Three-index conditions on a few orbitals: BeAl⁺, (4e, 8o)

The bond length is set to 2.80 Å. H is the Coulomb Hamiltonian of 4 electrons in the 8 natural orbitals of a ¹A₁ CASSCF/cc-pVTZ solution, with 6 inner orbitals (4 a₁, 1 b₁, 1 b₂) kept full. This finite model is defined by its integrals in double precision, and its lower bounds say nothing about the continuum.

Orbitals (C2v labels; main atomic weights):
1 (a₁): σ; Al 3s 82%, Be 2s 14%
2 (a₁): mixed σ; Be 2s 65%, Al 3p 19%
3 (a₁): σ; Al 3p 41%, Be 2p 38%
4 (b₁), 5 (b₂): π; Al 3p 51%, Be 2p 42%
6 (b₁), 7 (b₂): π*; Be 2p 51%, Al 3p 40%
8 (a₁): σ*; Be 2p 48%, Al 3p 34%, non-valence 13%

The determinant Φ with occupations |22000000⟩ lies at −256.2590 hartree. E is H's lowest singlet eigenvalue, in millihartree (mEh) from there, and −E will be called the correlation energy. On which orbitals must T1 and T2′ be imposed to mend the DQG lower bound?

Energy bounds are rounded outwards (lower ones down, upper ones up). The gaps and percentages that follow come from the printed numbers.

⟨H⟩ is linear in the one- and two-electron density matrices (the moments), so its minimum under conditions that every state obeys is a lower bound, here certified in interval arithmetic. The minimizing moments are called the optimum. With annihilators a, occupations n = a†a and their total N, ⟨B†B⟩ ≥ 0 for any linear combination B of monomials aa (D), a†a† (Q) or a†a (G). For aaa (T1) or a†aa (T2), the three-electron terms cancel in ⟨B†B + BB†⟩ ≥ 0. T2′ is ⟨B†B + CC†⟩ ≥ 0, where C is of type a†aa and B adds single annihilators to it. The moments are spin-invariant, and obey the sum rules ⟨X(N − 4)⟩ = ⟨XS_z⟩ = 0 for X = 1 or a†a.

Full CI (104 ¹A₁ functions) gives a state Ψ with the leading weights |22000000⟩ 0.853, |20200000⟩ 0.037, |11010100⟩ 0.014, |11001010⟩ 0.014, |11100001⟩ 0.011, |20020000⟩ 0.0098 and occupations 1.895, 1.802, 0.096, 0.054, 0.054, 0.040, 0.040, 0.020. Ψ proves E ≤ −78.8386 and is numerically exact, so a lower bound's gap to that is its own slack. DQG gives E ≥ −82.99 in 0.1 s, a gap of 4.1514 mEh, or 5.3% of the correlation energy.

Restricted to k orbitals, T1 and T2′ are matrices with one row for each operator, or k(2k² − k + 1) spin-adapted rows. The DQG optimum, with (uncertified) occupations 1.887, 1.786, 0.105, 0.057, 0.057, 0.042, 0.042, 0.025, violates them by over 10⁻⁵ on 1 of the 28 pairs, 18 of the 56 triples and 50 of the 70 quadruples of orbitals. An eigenvalue is the least value of a condition's mean square over B with coefficients of norm 1. Each line below adds the conditions on one of the most violated sets to DQG, or on all sets of a size at once, as separate matrices.
orbitals | rows | lowest eigenvalue | E ≥ | DQG gap closed
{1,3} | 14 | −0.0012 | −82.98 | 0.2%
{1,2,3} | 48 | −0.0049 | −82.85 | 3.4%
{1,3,8} | 48 | −0.0030 | −82.90 | 2.2%
{2,3,8} | 48 | −0.0029 | −82.77 | 5.3%
{1,2,3,8} | 116 | −0.0098 | −81.65 | 32%
{1,2,3,6} | 116 | −0.0050 | −82.85 | 3.4%
{1,2,3,7} | 116 | −0.0050 | −82.85 | 3.4%
{1,2,3,4} | 116 | −0.0049 | −82.85 | 3.4%
all pairs | 392 | – | −82.98 | 0.2%
all triples | 2688 | – | −82.42 | 14%
all quadruples | 8120 | – | −81.35 | 40%

Now grow the best of those quadruples, 1 [σ], 2 [mixed σ], 3 [σ] and 8 [σ*], by adding each time the orbital that exposes the lowest eigenvalue. The DQG optimum violates T2′ on the set. Take B₁ = a†₁↓a₃↑a₁↑ and B₂ = a†₃↓a₃↑a₁↑ (braces are anticommutators).
rounded mean of | Ψ | DQG
{B₁†, B₁} = n₁↑(1−n₁↓)n₃↑ + (1−n₁↑)n₁↓(1−n₃↑) = n₁↓ − n₁↑n₁↓ + n₁↑n₃↑ − n₁↓n₃↑ | 0.0169 | 0.0096
{B₂†, B₂} = n₁↑n₃↑(1−n₃↓) + (1−n₁↑)(1−n₃↑)n₃↓ | 0.0022 | 0.0006
{B₁†, B₂} = −[n₁↑n₃↑ − (1−n₁↑)(1−n₃↑)]a†₃↓a₁↓ = (1 − n₁↑ − n₃↑)a†₃↓a₁↓ | −0.0006 | −0.0044
In the last column the cross term's size exceeds the Cauchy–Schwarz limit √(0.0096×0.0006) = 0.0024. For B = B₁ + 2B₂, ⟨B†B + BB†⟩ = 0.0096 + 4×0.0006 − 4×0.0044 = −0.0056, against 0.0233 in Ψ. With 116 rows on {1,2,3,8} (0.1 s), E ≥ −81.65: 32% of the DQG gap is closed.

Adding orbital 4, 5, 6 or 7 would expose an eigenvalue of −0.0010, −0.0010, −0.00039 or −0.00039, so 4 [π] is next. With 230 rows on {1,2,3,4,8} (0.2 s), E ≥ −81.53: 35% of the DQG gap is closed.

Adding orbital 5, 6 or 7 would expose an eigenvalue of −0.0020, −0.0033 or −0.00052, so 6 [π*] is next. The previous optimum violates T2′ on the enlarged set. Take B₁ = a†₂↓a₆↑a₄↑, B₂ = a†₆↓a₄↑a₂↑, B₃ = a†₆↓a₄↑a₁↑ and B₄ = a†₄↓a₆↑a₂↑, with {B₃†, B₄} = 0.
rounded mean of | Ψ | optimum
{B₁†, B₁} = (1−n₂↓)n₄↑n₆↑ + n₂↓(1−n₄↑)(1−n₆↑) = n₂↓ − n₂↓n₄↑ − n₂↓n₆↑ + n₄↑n₆↑ | 0.88301 | 0.87757
{B₂†, B₂} = n₂↑n₄↑(1−n₆↓) + (1−n₂↑)(1−n₄↑)n₆↓ | 0.01089 | 0.01440
{B₃†, B₃} = n₁↑n₄↑(1−n₆↓) + (1−n₁↑)(1−n₄↑)n₆↓ | 0.01346 | 0.01040
{B₄†, B₄} = n₂↑(1−n₄↓)n₆↑ + (1−n₂↑)n₄↓(1−n₆↑) | 0.01389 | 0.01004
{B₁†, B₂} = [n₄↑ + (1−n₄↑)]a†₆↑a†₆↓a₂↓a₂↑ = a†₆↑a†₆↓a₂↓a₂↑ | −0.06745 | −0.07205
{B₁†, B₃} = [n₄↑ + (1−n₄↑)]a†₆↑a†₆↓a₂↓a₁↑ = a†₆↑a†₆↓a₂↓a₁↑ | 0.02058 | 0.02674
{B₁†, B₄} = −[n₆↑ + (1−n₆↑)]a†₄↑a†₄↓a₂↓a₂↑ = −a†₄↑a†₄↓a₂↓a₂↑ | 0.09576 | 0.08297
{B₂†, B₃} = [n₄↑(1−n₆↓) − (1−n₄↑)n₆↓]a†₂↑a₁↑ = (n₄↑ − n₆↓)a†₂↑a₁↑ | −0.00430 | −0.00617
{B₂†, B₄} = −[n₂↑ + (1−n₂↑)]a†₄↑a†₄↓a₆↓a₆↑ = −a†₄↑a†₄↓a₆↓a₆↑ | −0.01066 | −0.00991
For B = B₁ − 6B₂ − 5B₃ − 12B₄, the last column gives ⟨B†B + BB†⟩ = 0.87757 + 36×0.01440 + 25×0.01040 + 144×0.01004 + 12×0.07205 − 10×0.02674 − 24×0.08297 − 60×0.00617 − 144×0.00991 = −0.08959, against 0.12403 in Ψ. With 402 rows on {1,2,3,4,6,8} (0.5 s), E ≥ −80.87: 51% of the DQG gap is closed.

Adding orbital 5 or 7 would expose an eigenvalue of −0.0014 or −0.00058, so 5 [π] is next. With 644 rows on {1,2,3,4,5,6,8} (0.7 s), E ≥ −80.625: 57% of the DQG gap is closed.

Orbital 7 [π*] comes last. The previous optimum violates T2′ on the enlarged set. Take B₁ = a†₇↓a₅↑a₂↑, B₂ = a†₅↓a₇↑a₂↑ and B₃ = a†₇↓a₇↑a₂↑.
rounded mean of | Ψ | optimum
{B₁†, B₁} = n₂↑n₅↑(1−n₇↓) + (1−n₂↑)(1−n₅↑)n₇↓ = n₇↓ + n₂↑n₅↑ − n₂↑n₇↓ − n₅↑n₇↓ | 0.01089 | 0.01451
{B₂†, B₂} = n₂↑(1−n₅↓)n₇↑ + (1−n₂↑)n₅↓(1−n₇↑) | 0.01389 | 0.00950
{B₃†, B₃} = n₂↑n₇↑(1−n₇↓) + (1−n₂↑)(1−n₇↑)n₇↓ | 0.00889 | 0.00932
{B₁†, B₂} = −[n₂↑ + (1−n₂↑)]a†₅↑a†₅↓a₇↓a₇↑ = −a†₅↑a†₅↓a₇↓a₇↑ | −0.01066 | −0.01034
{B₁†, B₃} = [n₂↑(1−n₇↓) − (1−n₂↑)n₇↓]a†₅↑a₇↑ = (n₂↑ − n₇↓)a†₅↑a₇↑ | −0.00366 | −0.00310
{B₂†, B₃} = −[n₂↑n₇↑ − (1−n₂↑)(1−n₇↑)]a†₇↓a₅↓ = (1 − n₂↑ − n₇↑)a†₇↓a₅↓ | 0.00739 | 0.00742
For B = B₁ + 2B₂ − B₃, the last column gives ⟨B†B + BB†⟩ = 0.01451 + 4×0.00950 + 0.00932 − 4×0.01034 + 2×0.00310 − 4×0.00742 = −0.00301, against 0.01046 in Ψ. With 968 rows on {1,2,3,4,5,6,7,8} (1.6 s), E ≥ −78.9536: 97% of the DQG gap is closed, and 0.1150 mEh (0.15% of the correlation energy) is left.

Leaving one orbital out loses part of the full gain, from DQG to T1 and T2′ on all orbitals:
orbital | occupation in Ψ | E ≥ | share of the full gain lost
1 [σ] | 1.895 | −82.08 | 77%
2 [mixed σ] | 1.802 | −82.26 | 82%
3 [σ] | 0.096 | −81.73 | 69%
4 [π] | 0.054 | −80.700 | 43%
5 [π] | 0.054 | −80.700 | 43%
6 [π*] | 0.040 | −80.625 | 41%
7 [π*] | 0.040 | −80.625 | 41%
8 [σ*] | 0.020 | −81.05 | 52%

So 6 of the 8 orbitals, with 42% of the rows, bring 53% of what all 8 gain.